Beyond T2 with three-electron density matrices: dinitrogen tetroxide (N₂O₄), (10e, 8o)

The model geometry is planar D2h, with these bond lengths in Å: N1–O1, N1–O2, N2–O3, N2–O4 1.18; N1–N2 1.71. Angle: O1–N1–N2 112°. H is the Coulomb Hamiltonian of 10 electrons in the 8 natural orbitals of a ¹Ag CASSCF/cc-pVDZ solution, with 18 inner orbitals (5 ag, 4 b₃g, 5 b₁u, 4 b₂u) kept full. This finite model is defined by its integrals in double precision, and its lower bounds say nothing about the continuum.

Orbitals (D2h labels; main atomic weights):
1 (b₂g): π(N–O); N 2p 53%, O 2p 47%
2 (b₃u): π(N–O, N–N); N 2p 60%, O 2p 38%
3 (ag): σ(N1–N2); N 2p 65%, N 2s 20%
4 (b₁g), 5 (au): nonbonding π; O 2p 99%
6 (b₃u): π*(N–O); O 2p 59%, N 2p 39%
7 (b₂g): π*(N–O, N–N); O 2p 51%, N 2p 47%
8 (b₁u): σ*(N1–N2); N 2p 53%, N 2s 22%

The determinant Φ with occupations |22222000⟩ lies at −408.0606 hartree. E is H's lowest singlet eigenvalue, in millihartree (mEh) from there, and −E will be called the correlation energy. How much of the gap that the two-electron conditions leave do the four three-electron conditions close, and which of them matter?

Energy bounds are rounded outwards (lower ones down, upper ones up). The gaps and percentages that follow come from the printed numbers, except the last sentence's shares, which are rounded to add up to 100%.

⟨H⟩ is linear in the one- and two-electron density matrices (the moments), so its minimum under conditions that every state obeys is a lower bound, here certified in interval arithmetic. The minimizing moments are called the optimum. With annihilators a, occupations n = a†a and their total N, ⟨B†B⟩ ≥ 0 for any linear combination B of monomials aa (D), a†a† (Q) or a†a (G). For aaa (T1) or a†aa (T2), the three-electron terms cancel in ⟨B†B + BB†⟩ ≥ 0. The moments are spin-invariant, and obey the sum rules ⟨X(N − 10)⟩ = ⟨XS_z⟩ = 0 for X = 1 or a†a.

Full CI (176 ¹Ag functions) gives a state Ψ with the leading weights |22222000⟩ 0.861, |22211110⟩ 0.044, |22022002⟩ 0.026, |22220200⟩ 0.015, |22202200⟩ 0.015, |22220020⟩ 0.0088. Ψ proves E ≤ −143.6959 and is numerically exact, so a lower bound's gap to that is its own slack. With two-electron moments alone:
conditions | E ≥ | gap | gap over −E | seconds
DQG | −151.84 | 8.1441 | 5.7% | 0.2
DQG+T1 | −147.90 | 4.2041 | 2.9% | 0.3
DQG+T1+T2 | −143.952 | 0.2561 | 0.18% | 1.2

T1 and T2 each ask only that a sum of two squares be positive. With three-electron moments as further unknowns, each square can be held positive alone: ⟨B†B⟩ ≥ 0 for B of type aaa (D3) and a†a†a† (Q3), which add up to T1, and a†aa (E3) and a†a†a (F3), which add up to T2. The sum rules, now also with X = a†a†aa, tie the 120 electron triples to the 45 pairs. The unknowns grow from 202 to 2,326, and the new conditions are matrices of these sizes, by spatial symmetry.
operators | ag | b₁g | b₂g | b₃g | au | b₁u | b₂u | b₃u
D3, Q3, spin 1/2 | 21 | 21 | 26 | 16 | 21 | 21 | 16 | 26
D3, Q3, spin 3/2 | 7 | 7 | 6 | 8 | 7 | 7 | 8 | 6
E3, F3, spin 1/2 | 64 | 64 | 80 | 48 | 64 | 64 | 48 | 80
E3, F3, spin 3/2 | 28 | 28 | 32 | 24 | 28 | 28 | 24 | 32

Each line below adds some of them to DQG+T1+T2. An eigenvalue is the least value of a condition's mean square over B with coefficients of norm 1, and the last column has those below −10⁻⁵ of the conditions left out, at the optimum found. That optimum is uncertified. Its three-electron moments do not enter ⟨H⟩ and need not be unique, so one violated inequality can sometimes be mended at no cost, even where the whole condition cannot.
added | E ≥ | gap over −E | share of the DQG+T1+T2 gap closed | seconds | eigenvalues
D3 and Q3 | −143.951 | 0.18% | 0.4% | 16 | E3 −0.0025, F3 −0.0029
E3 | −143.8479 | 0.11% | 41% | 22 | D3 −0.00001, Q3 −0.0031, F3 −0.0045
F3 | −143.7393 | 0.030% | 83% | 15 | D3 −0.00045, Q3 −0.00002, E3 −0.00085
E3 and F3 | −143.7141 | 0.013% | 93% | 20 | Q3 −0.00003
all four | −143.7118 | 0.011% | 94% | 19 | –

With D3 and Q3, the optimum violates F3, for example on orbitals 4, 5 [nonbonding π]. For B = a†₄↑a†₅↑a₅↓, B†B = (1−n₄↑)(1−n₅↑)n₅↓ = n₅↓ − n₄↑n₅↓ − n₅↑n₅↓ + n₄↑n₅↑n₅↓ has the mean 0.0001 in Ψ, but −0.0004 in that optimum. T2 lets this pass, because the optimum's ⟨BB†⟩ is about 0.00060, which makes up for it. Imposing this inequality alone gains next to nothing.

With E3, the optimum violates F3, for example on orbitals 1 [π(N–O)], 2 [π(N–O, N–N)] and 5 [nonbonding π]. For B = a†₂↑a†₅↑a₁↓, B†B = n₁↓(1−n₂↑)(1−n₅↑) = n₁↓ − n₁↓n₂↑ − n₁↓n₅↑ + n₁↓n₂↑n₅↑ has the mean 0.0001 in Ψ, but −0.0007 in that optimum. T2 lets this pass, because the optimum's ⟨BB†⟩ is about 0.0052, which makes up for it. Imposing this inequality alone gains next to nothing.

With F3, the optimum violates E3, for example on orbitals 3 [σ(N1–N2)], 6 [π*(N–O)], 7 [π*(N–O, N–N)] and 8 [σ*(N1–N2)]. Take B₁ = a†₇↓a₃↓a₃↑, B₂ = a†₇↓a₆↓a₆↑, B₃ = a†₇↓a₈↓a₈↑ and B₄ = n₇↓a₇↑.
rounded mean of | Ψ | optimum
B₁†B₁ = n₃↑n₃↓(1−n₇↓) = n₃↑n₃↓ − n₃↑n₃↓n₇↓ | 0.918415 | 0.918428
B₂†B₂ = n₆↑n₆↓(1−n₇↓) | 0.033182 | 0.033203
B₃†B₃ = (1−n₇↓)n₈↑n₈↓ | 0.028219 | 0.028191
B₄†B₄ = n₇↑n₇↓ | 0.022897 | 0.022848
B₁†B₂ = (1−n₇↓)a†₃↑a†₃↓a₆↓a₆↑ | −0.010254 | −0.010248
B₁†B₃ = (1−n₇↓)a†₃↑a†₃↓a₈↓a₈↑ | −0.160470 | −0.160558
B₁†B₄ = a†₃↑a†₃↓a₇↓a†₇↓a₇↓a₇↑ = a†₃↑a†₃↓a₇↓a₇↑ | −0.005507 | −0.005640
B₂†B₃ = (1−n₇↓)a†₆↑a†₆↓a₈↓a₈↑ | 0.001866 | 0.001107
B₂†B₄ = a†₆↑a†₆↓a₇↓a†₇↓a₇↓a₇↑ = a†₆↑a†₆↓a₇↓a₇↑ | 0.025359 | 0.025253
B₃†B₄ = a†₈↑a†₈↓a₇↓a†₇↓a₇↓a₇↑ = a†₈↑a†₈↓a₇↓a₇↑ | 0.001228 | 0.001174
For B = 5B₁ + 5B₂ + 29B₃ − 6B₄, the last column gives ⟨B†B⟩ = 25×0.918428 + 25×0.033203 + 841×0.028191 + 36×0.022848 − 50×0.010248 − 290×0.160558 + 60×0.005640 + 290×0.001107 − 60×0.025253 − 348×0.001174 = −0.016588, against 0.220072 in Ψ. T2 lets this pass, because the optimum's ⟨BB†⟩ is about 39, which makes up for it. Imposing this 4×4 block alone gains next to nothing.

The optima can be compared with Ψ. In this selection, n with no arrow counts both spins, and S is an orbital's spin.
rounded mean of | Ψ | all four | DQG+T1+T2 | DQG
n₁ | 1.985 | 1.985 | 1.985 | 1.980
n₂ | 1.984 | 1.984 | 1.984 | 1.980
n₃ | 1.935 | 1.935 | 1.935 | 1.931
n₄ | 1.905 | 1.905 | 1.905 | 1.902
n₅ | 1.901 | 1.901 | 1.900 | 1.893
n₆ | 0.125 | 0.125 | 0.126 | 0.134
n₇ | 0.100 | 0.100 | 0.101 | 0.103
n₈ | 0.065 | 0.065 | 0.065 | 0.077
a†₈↑a†₈↓a₃↓a₃↑ | −0.169 | −0.169 | −0.169 | −0.170
a†₆↑a†₆↓a₅↓a₅↑ | −0.121 | −0.121 | −0.122 | −0.127
a†₆↑a†₆↓a₄↓a₄↑ | −0.121 | −0.121 | −0.121 | −0.119
S₆·S₇ | −0.038 | −0.038 | −0.038 | −0.026
S₄·S₅ | −0.034 | −0.034 | −0.034 | −0.036

So −143.7118 ≤ E ≤ −143.6959. The three-electron conditions divide the gap by about 0.2561/0.0159 = 16, for 16 times the run time. What is left is the sum of the certificate's squares in Ψ. In the one found, before rounding, F3 holds 53%, E3 holds 38% and Q3 holds 9%.